Ground state of 18 particles with the Coulomb repulsion 1/r on a sphere under gravity

18 identical classical particles lie on the sphere ρ² + z² = 1, each with the energy U = 10(1 + z) (ρ is the distance from the z axis). Each of the 153 pairs adds v = 1/r, with r the straight-line distance. Enclose the lowest energy E₀ over all configurations.

Bounds are rounded outwards (lower ones down, upper ones up). Gaps come from the printed bounds.

The tangent in r² at r = 1.46 gives v ≥ 1.0273 − 0.16067r² (rounded outwards). All points lie in a ball of squared radius 1, so Σ_pairs r² ≤ 324, while U ≥ 0, and E₀ ≥ 105.

The best of 600 numerical descents (point group Cs), with its particles grouped by place on the meridian, and with distances and energies from the unrounded positions:
particles | ρ | z | azimuths φ (°) | nearest r | ΣU | Σv within
9 | 0.88 to 0.95 | −0.48 to −0.33 | 0 43 86 122 159 200 246 287 324 | 0.54 to 0.6 | 56.07343 | 32.26142
5 | 0.62 to 0.67 | −0.78 to −0.75 | 15 70 173 223 273 | 0.5 to 0.51 | 11.77628 | 11.51430
2 | 0.502 | −0.865 | 122 324 | 0.502 | 2.69794 | 1.01561
2 | 0.22 to 0.24 | −0.98 to −0.97 | 43 223 | 0.46 | 0.53769 | 2.17276
Pairs between rows add 45.97054 (1 with 2), 17.93724 (1 with 3), 16.36314 (1 with 4), 13.88686 (2 with 3), 15.40364 (2 with 4), 7.17726 (3 with 4). The total, verified and rounded up, gives E₀ ≤ 234.7882.

Let K(x, x′) = Σ_m K_m(s, s′) cos m(φ − φ′), s being the place on the meridian. If each K_m is a positive semidefinite form in a few functions of s, then Σ_ij K, with i = j included, is a sum of squares. Subtracting it and sharing the one-body terms among the pairs gives E₀ ≥ 153 min [v − 2K(x, x′) + W(x) + W(x′)] with W = [U − K(x, x)]/17. With functions adapted to the trial configuration above, a semidefinite program picks K at sampled positions, and the minimum is then bounded rigorously on small cells that cover all positions. Its dual, the relaxed optimum, is a pair distribution that no configuration need have. The table gives its (uncertified) particle count and mean z in zones cut midway between the rows above. Gaps are relative to 18a|v′(a)| = 34.4, with a = 0.523 the median nearest distance.
functions for m = 0, 1, … | relaxed optimum | lower bound | gap | seconds
5 2 1 | 8.82 at −0.46, 3.55 at −0.74, 4.69 at −0.89, 0.94 at −0.97 | 217.8 | 49% | 4.3
6 3 3 1 1 | 5.39 at −0.32, 10 at −0.72, 0.68 at −0.91, 1.93 at −0.97 | 227.23 | 22% | 4.9
8 6 4 4 2 1 1 | 9.37 at −0.42, 3.82 at −0.72, 2.31 at −0.89, 2.5 at −0.94 | 232.70 | 6.1% | 5.7
11 9 7 6 5 4 3 2 1 | 8.42 at −0.36, 6.31 at −0.76, 0.43 at −0.86, 2.84 at −0.96 | 234.506 | 0.82% | 13
13 12 11 10 9 8 6 6 4 3 2 1 | 8.4 at −0.36, 6.17 at −0.75, 0.9 at −0.86, 2.53 at −0.96 | 234.6120 | 0.51% | 20

Of the best kernel's gap of 0.1762 (with shares from unrounded values), 13% is the trial's Σ_ij K, led by m = 7 (3%) and m = 1 (3%). Passing from sampled positions to whole cells loses 47%, and the rest is pairs above the minimum.

The number n of particles with z > cos(23π/32) ≈ −0.634 is 9 in the trial and 8.45 in the best kernel's relaxed optimum. Adding up the table's zones by their means would give 8.40, but the cut runs through a zone. Once n is fixed, pairs with two, one or no particles there can have separate minima. For n = 9 a new kernel gives 36 × 1.53431411 + 81 × 1.53363458 + 36 × 1.5327471 ≥ 234.6386. One more kernel is made for n = 0 to 8 together and one for n = 10 to 18 together (61 s in all), and each n takes the best bound from any kernel, the earlier ones included:
n | E, at least
0 | 234.7892
1 | 234.7711
2 | 234.7529
3 | 234.7346
4 | 234.7162
5 | 234.6978
6 | 234.6793
7 | 234.6607
8 | 234.6421
9 | 234.6386
10 | 234.6518
11 | 234.6766
12 | 234.7151
13 | 234.7525
14 to 18 | 234.7889
Bounds above 234.7882 rule out all but n = 1 to 13 for a ground state. In all, 234.6386 ≤ E₀ ≤ 234.7882, a gap of 0.43% against the tangent's 377%.